Checking a proposed bound for eight Pauli strings on five qubits

Each site has a spin ½ with Pauli matrices X, Y, Z, and a string is a product of these. A bound on the lowest eigenvalue E₀ is claimed by adding the numbered lines. Is the proof sound, and is the claim true?
  (a) H = −3X₁ − 3Z₃ − Y₁Z₄ − 3X₂X₃ + 3Z₂X₄ + 2Z₃X₄ − 3X₁Z₂Z₅ − X₁Z₃X₅
    (1) −3X₁ ≥ −3
    (2) −X₂X₃ − X₁Z₃X₅ − 3X₁Z₂Z₅ ≥ −√11, as these anticommute
    (3) −3Z₃ ≥ −3
    (4) 3Z₂X₄ − Y₁Z₄ ≥ −√10, as these anticommute
    (5) 2Z₃X₄ ≥ −2
    Claim: E₀ ≥ −8 − √10 − √11
  (b) H = −3X₁ − Z₃ − 2Y₁Z₄ − X₂X₃ − Z₂X₄ − 2Z₃X₄ − 2X₁Z₂Z₅ + 3X₁Z₃X₅
    (1) −3X₁ − 2Z₃X₄ − 2Y₁Z₄ ≥ −√17, as these anticommute
    (2) −X₂X₃ + 3X₁Z₃X₅ − 2X₁Z₂Z₅ ≥ −√14, as these anticommute
    (3) −Z₃ ≥ −1
    (4) −Z₂X₄ ≥ −1
    Claim: E₀ ≥ −2 − √14 − √17
  (c) H = 3X₁ − 3Z₃ − Y₁Z₄ − X₂X₃ + 3Z₂X₄ − Z₃X₄ − X₁Z₂Z₅ + X₁Z₃X₅
    (1) 3X₁ ≥ −3
    (2) −X₂X₃ − 3Z₃ ≥ −√10, as these anticommute
    (3) 3Z₂X₄ − Y₁Z₄ ≥ −√10, as these anticommute
    (4) −Z₃X₄ ≥ −1
    (5) X₁Z₃X₅ − X₁Z₂Z₅ ≥ −√2, as these anticommute
    Claim: E₀ ≥ −4 − √2 − 2√10
  (d) H = 2X₁ + Z₃ − 2Y₁Z₄ − X₂X₃ − Z₂X₄ + Z₃X₄ + X₁Z₂Z₅ − 2X₁Z₃X₅
    (1) 2X₁ − Z₂X₄ − 2Y₁Z₄ ≥ −3, as these anticommute
    (2) −X₂X₃ − 2X₁Z₃X₅ + X₁Z₂Z₅ ≥ −√6, as these anticommute
    (3) Z₃ ≥ −1
    (4) Z₃X₄ ≥ −1
    Claim: E₀ ≥ −5 − √6

Proved bounds are rounded outwards (lower ones down, upper ones up). Percentages come from the rounded numbers as printed.

(a) Line by line:
(1) (−3X₁)² = 9, so the minimum is −3.
(2) (−X₂X₃ − X₁Z₃X₅ − 3X₁Z₂Z₅)² = 11, so the minimum is −√11.
(3) (−3Z₃)² = 9, so the minimum is −3.
(4) (3Z₂X₄ − Y₁Z₄)² = 10, so the minimum is −√10.
(5) (2Z₃X₄)² = 4, so the minimum is −2.
The left sides add up to H − (−2X₂X₃), not to H. With the missing term bounded by its size, the argument proves only E₀ ≥ −3 − √11 − 3 − √10 − 2 − 2 = −10 − √10 − √11 ≥ −16.4790, against the claimed −8 − √10 − √11 ≈ −14.4789.

For an upper bound, take these blocks side by side (unnormalized, with Z = 1 on ↑):
  7|↑↑↑⟩ + |↑↓↓⟩ + 7|↓↑↑⟩ + |↓↓↓⟩ on sites 1, 2 and 3, with ⟨X₁⟩ = 1, ⟨Y₁⟩ = 0, ⟨Z₂⟩ = ⟨Z₃⟩ = ⟨X₁Z₂⟩ = ⟨X₁Z₃⟩ = 24/25, ⟨X₂X₃⟩ = 7/25
  |↑⟩ − |↓⟩ on site 4, with ⟨X₄⟩ = −1, ⟨Z₄⟩ = 0
  6|↑⟩ + |↓⟩ on site 5, with ⟨X₅⟩ = 12/37, ⟨Z₅⟩ = 35/37
A term's mean is the product of its parts' means in the blocks. This gives ⟨H⟩ = −3 − 3·(24/25) − 3·(7/25) + 3·(24/25)·(−1) + 2·(24/25)·(−1) − 3·(24/25)·(35/37) − (24/25)·(12/37) ≤ −14.5556. That is below the claimed bound, so the claim is false.

Hence −16.4790 ≤ E₀ ≤ −14.5556, a gap of 13% of the trial energy's depth below the spectrum's mean (at 0). Numerically (uncertified) E₀ ≈ −14.6072, so the lower bound has 97% of the slack.

(b) Line by line:
(1) X₁ and Z₃X₄ commute, and leave the cross term 2(−3X₁)(−2Z₃X₄) = 12X₁Z₃X₄. The square is 17 + 12X₁Z₃X₄, so the minimum is −√29, not −√17.
(2) (−X₂X₃ + 3X₁Z₃X₅ − 2X₁Z₂Z₅)² = 14, so the minimum is −√14.
(3) (−Z₃)² = 1, so the minimum is −1.
(4) (−Z₂X₄)² = 1, so the minimum is −1.
The left sides add up to H. With line (1) corrected, the argument proves only E₀ ≥ −√29 − √14 − 1 − 1 = −2 − √14 − √29 ≥ −11.1269, against the claimed −2 − √14 − √17 ≈ −9.8648.

For an upper bound, start from the state with X₁ = Z₂ = Z₃ = X₄ = 1, X₅ = −1. With c = cos θ and s = sin θ, U = exp(iθG/2) has U†PU = cP + i·sPG if P anticommutes with G. Apply U in turn for
  G = Z₂Z₃Y₅, c₁ = 4/5, s₁ = −3/5
  G = Z₁Z₄, c₂ = 40/41, s₂ = −9/41
Only products of the fixed strings have nonzero means in the starting state, so ⟨X₁⟩ = ⟨Z₂X₄⟩ = ⟨Z₃X₄⟩ = c₂ = 40/41, ⟨Z₃⟩ = 1, ⟨Y₁Z₄⟩ = −s₂ = 9/41, ⟨X₂X₃⟩ = 0, ⟨X₁Z₂Z₅⟩ = −s₁c₂ = 24/41, ⟨X₁Z₃X₅⟩ = −c₁c₂ = −32/41. This gives ⟨H⟩ = −3·(40/41) − 1 − 2·(9/41) − 40/41 − 2·(40/41) − 2·(24/41) + 3·(−32/41) = −443/41 ≤ −10.8048. That is below the claimed bound, so the claim is false.

Hence −11.1269 ≤ E₀ ≤ −10.8048, a gap of 3.0% of the trial energy's depth below the spectrum's mean (at 0). Numerically E₀ ≈ −10.8821, so the lower bound has 76% of the slack.

(c) Line by line:
(1) (3X₁)² = 9, so the minimum is −3.
(2) (−X₂X₃ − 3Z₃)² = 10, so the minimum is −√10.
(3) (3Z₂X₄ − Y₁Z₄)² = 10, so the minimum is −√10.
(4) (−Z₃X₄)² = 1, so the minimum is −1.
(5) (X₁Z₃X₅ − X₁Z₂Z₅)² = 2, so the minimum is −√2.
The left sides add up to H. So the proof is sound, and E₀ ≥ −4 − √2 − 2√10 ≥ −11.7388.

For an upper bound, start from the state with X₁ = Z₂ = −1, Z₃ = X₄ = Z₅ = 1. Apply U for
  G = Z₂Z₃Y₅, c₁ = 21/29, s₁ = 20/29
Then ⟨X₁⟩ = ⟨Z₂X₄⟩ = −1, ⟨Z₃⟩ = ⟨Z₃X₄⟩ = 1, ⟨Y₁Z₄⟩ = ⟨X₂X₃⟩ = 0, ⟨X₁Z₂Z₅⟩ = c₁ = 21/29, ⟨X₁Z₃X₅⟩ = −s₁ = −20/29. This gives ⟨H⟩ = 3·(−1) − 3 + 3·(−1) − 1 − 21/29 − 20/29 = −331/29 ≤ −11.4137.

Hence −11.7388 ≤ E₀ ≤ −11.4137, a gap of 2.8% of the trial energy's depth below the spectrum's mean (at 0). Numerically E₀ ≈ −11.5334, so the lower bound has 63% of the slack.

(d) Line by line:
(1) X₁ and Z₂X₄ commute, and leave the cross term 2(2X₁)(−Z₂X₄) = −4X₁Z₂X₄. The square is 9 − 4X₁Z₂X₄, so the minimum is −√13, not −3.
(2) (−X₂X₃ − 2X₁Z₃X₅ + X₁Z₂Z₅)² = 6, so the minimum is −√6.
(3) (Z₃)² = 1, so the minimum is −1.
(4) (Z₃X₄)² = 1, so the minimum is −1.
The left sides add up to H. With line (1) corrected, the argument proves only E₀ ≥ −√13 − √6 − 1 − 1 = −2 − √6 − √13 ≥ −8.0551, against the claimed −5 − √6 ≈ −7.4495.

For an upper bound, start from the state with X₁ = Z₃ = −1, Z₂ = X₄ = X₅ = 1. Apply U in turn for
  G = Z₁Z₄, c₁ = 24/25, s₁ = 7/25
  G = Z₂Z₃Y₅, c₂ = 15/17, s₂ = −8/17
  G = X₂Y₃, c₃ = 40/41, s₃ = 9/41
Then ⟨X₁⟩ = −c₁ = −24/25, ⟨Z₃⟩ = −c₃ = −40/41, ⟨Y₁Z₄⟩ = s₁ = 7/25, ⟨X₂X₃⟩ = s₃ = 9/41, ⟨Z₂X₄⟩ = c₁c₃ = 192/205, ⟨Z₃X₄⟩ = −c₁c₃ = −192/205, ⟨X₁Z₂Z₅⟩ = c₁s₂c₃ = −1536/3485, ⟨X₁Z₃X₅⟩ = c₁c₂c₃ = 576/697. This gives ⟨H⟩ = 2·(−24/25) − 40/41 − 2·(7/25) − 9/41 − 192/205 − 192/205 − 1536/3485 − 2·(576/697) ≤ −7.6418. That is below the claimed bound, so the claim is false.

Hence −8.0551 ≤ E₀ ≤ −7.6418, a gap of 5.4% of the trial energy's depth below the spectrum's mean (at 0). Numerically E₀ ≈ −7.6573, so the lower bound has 96% of the slack.